Bounds on the magnetization of the extended Hubbard model on a chain with four-rings, pentagons and five sites per cell at n = 1

Spin-½ electrons move on an infinite one-dimensional lattice with sites A, B, C, D and E in each cell. Each cell's bonds, with the far end's cell offset in brackets, are of three types:
  α: A–B, B–C, B–A(1), B–C(1)
  β: A–D, A–E, C–D, C–E
  γ: E–D(1)
Coordination numbers are 4 for A, B and C, and 3 for D and E.

  H = Σ_bonds [−t T_ij + V q_i q_j] + Σ_sites (U/2) q_i²,

with T_ij = Σ_σ (c†_iσ c_jσ + h.c.) and q_i = n_i − 1. Here t = 1, V = −0.5 and U = 12. There is n = 1 electron per site. Let m be twice the total Sᶻ per site, and e(m) the lowest energy per site at that m. How large can m be in a ground state, with and without a field term −b m?

Bounds are rounded outwards (lower ones down, upper ones up), and the lines' intercepts down. Percentages come from the printed numbers, and the percentage of saturation is rounded up.

Lower bounds come from Anderson's argument. In a symmetry-averaged state equivalent terms have equal means, so one cell of H − μ Σ q_i − 2bSᶻ has the same mean as any cluster operator h with the same total coefficient for each type of term. That mean is at least the lowest level of h over all particle numbers. The equivalent sites are A ~ C and D ~ E. The coefficients are optimized on the sites A0 B0 E0 D1, and then on A0 B0 C0 D0 E0 A1 C1 D1, there with T_ij and S_i·S_j allowed on further pairs (S_i the spin at i), in 21 s a point. Sites are named by position, so B1 is site B of cell 1. Upper bounds are from matrix-product states of bond dimension up to 56. The gap between the two is given relative to the energy 0.306 that the lowest trial state gains over uncorrelated sites, filled at random so as to minimize just the on-site terms. These have energy 0.

At m = 1/5, with sites numbered from 1 as listed, the coefficients on four sites, at μ = 0 and b = 0.16, round to
  h = −4 T_12 − 4 T_13 − T_34 + 12 q_1² + 6 q_2² + 12.06 q_3² − 0.06 q_4² − 2 q_1 q_2 − 2 q_1 q_3 − 0.5 q_3 q_4 − 0.64 Sᶻ_1 − 0.32 Sᶻ_2 − 0.4 Sᶻ_3 − 0.24 Sᶻ_4.
With 0, 1, 2, … electrons the lowest levels are about 25.50, 11.60, 1.29, −4.157, −4.156, −4.157, 1.29, 11.60, 25.50. The proved minimum gives e ≥ [−4.1575 + 0.16]/5 ≥ −0.800. A separate certificate, not shown, has less rounded coefficients, and its own minimum over all particle numbers gives −0.799.

At m = 13/15, the coefficients on four sites, at μ = 0 and b = 1.23, round to
  h = −4 T_12 − 4 T_13 − T_34 + 12 q_1² + 6 q_2² + 12.09 q_3² − 0.09 q_4² − 2 q_1 q_2 − 2 q_1 q_3 − 0.5 q_3 q_4 − 4.92 Sᶻ_1 − 2.46 Sᶻ_2 − 4.59 Sᶻ_3 − 0.33 Sᶻ_4.
The levels are about 25.50, 9.55, −1.04, −6.151, −6.150, −6.151, −1.04, 9.55, 25.50. The proved minimum gives e ≥ [−6.1515 + 1.23 × 13/3]/5 ≥ −0.165. A separate certificate with less rounded coefficients gives −0.164.

The table's other lower bounds, including all those on 8 sites, come from separate certificates that are not shown. Unless stated otherwise, what follows uses the better lower bound in each row. Full polarization is m = 1. Each certificate holds at every m, as a line of slope b below e(m).
m | lower bound, 4 sites | lower bound, 8 sites | upper bound | gap | the better bound's line
0 | −0.829 | −0.377 | −0.306 | 23% | −0.377
1/5 | −0.799 | −0.363 | −0.301 | 20% | −0.393 + 0.146m
2/5 | −0.727 | −0.321 | −0.260 | 20% | −0.42 + 0.247m
3/5 | −0.491 | −0.257 | −0.208 | 16% | −0.494 + 0.395m
4/5 | −0.246 | −0.149 | −0.116 | 11% | −0.744 + 0.743m
13/15 | −0.164 | −0.100 | −0.079 | 6.9% | −0.744 + 0.743m
The fully polarized state is a single product state, with e(1) = 0 exactly.

Without a field, no line may lie above a trial energy at the ground state's m. Here the state with m = 0 reaches −0.306, so m ≤ (−0.306 + 0.420)/0.247 ≤ 0.47. That is 47% of saturation at most. By convexity and spin reversal e(0) is the minimum, so full polarization costs at least 0.000 + 0.306 = 0.306 and at most 0.000 + 0.377 = 0.377 per site. To beat the state with m = 13/15, saturation needs b ≥ (0.000 + 0.079)/(2/15) ≥ 0.592.

In a field, m minimizes e − bm. A line a + sm and a trial value Φ of e − bm then require a + (s − b)m ≤ Φ.
  At b = 0.1 the state with m = 1/5 reaches −0.321, so m ≤ (−0.321 + 0.494)/(0.395 − 0.1) ≤ 0.59.
  At b = 0.3 the state with m = 3/5 reaches −0.388, so m ≥ (−0.388 + 0.377)/(0 − 0.3) ≥ 0.03 and m ≤ (−0.388 + 0.744)/(0.743 − 0.3) ≤ 0.81.
  At b = 0.4 the state with m = 3/5 reaches −0.448, so m ≥ (−0.448 + 0.393)/(0.146 − 0.4) ≥ 0.21 and m ≤ (−0.448 + 0.744)/(0.743 − 0.4) ≤ 0.87.
  At b = 0.6 the state with m = 1 reaches −0.600, so m ≥ (−0.600 + 0.494)/(0.395 − 0.6) ≥ 0.51.

Convexity also brackets the field that holds a given m between chords (lower limits under 0.01 are left out):
  m = 1/5: b ≤ (−0.208 + 0.363)/0.4 ≤ 0.39
  m = 2/5: b ≤ (−0.116 + 0.321)/0.4 ≤ 0.52
  m = 3/5: b ≥ (−0.257 + 0.301)/0.4 ≥ 0.11 and b ≤ (0.000 + 0.257)/0.4 ≤ 0.65
  m = 4/5: b ≥ (−0.149 + 0.208)/0.2 ≥ 0.29 and b ≤ (0.000 + 0.149)/0.2 ≤ 0.75
  m = 13/15: b ≥ (−0.100 + 0.208)/(4/15) ≥ 0.40 and b ≤ (0.000 + 0.100)/(2/15) ≤ 0.75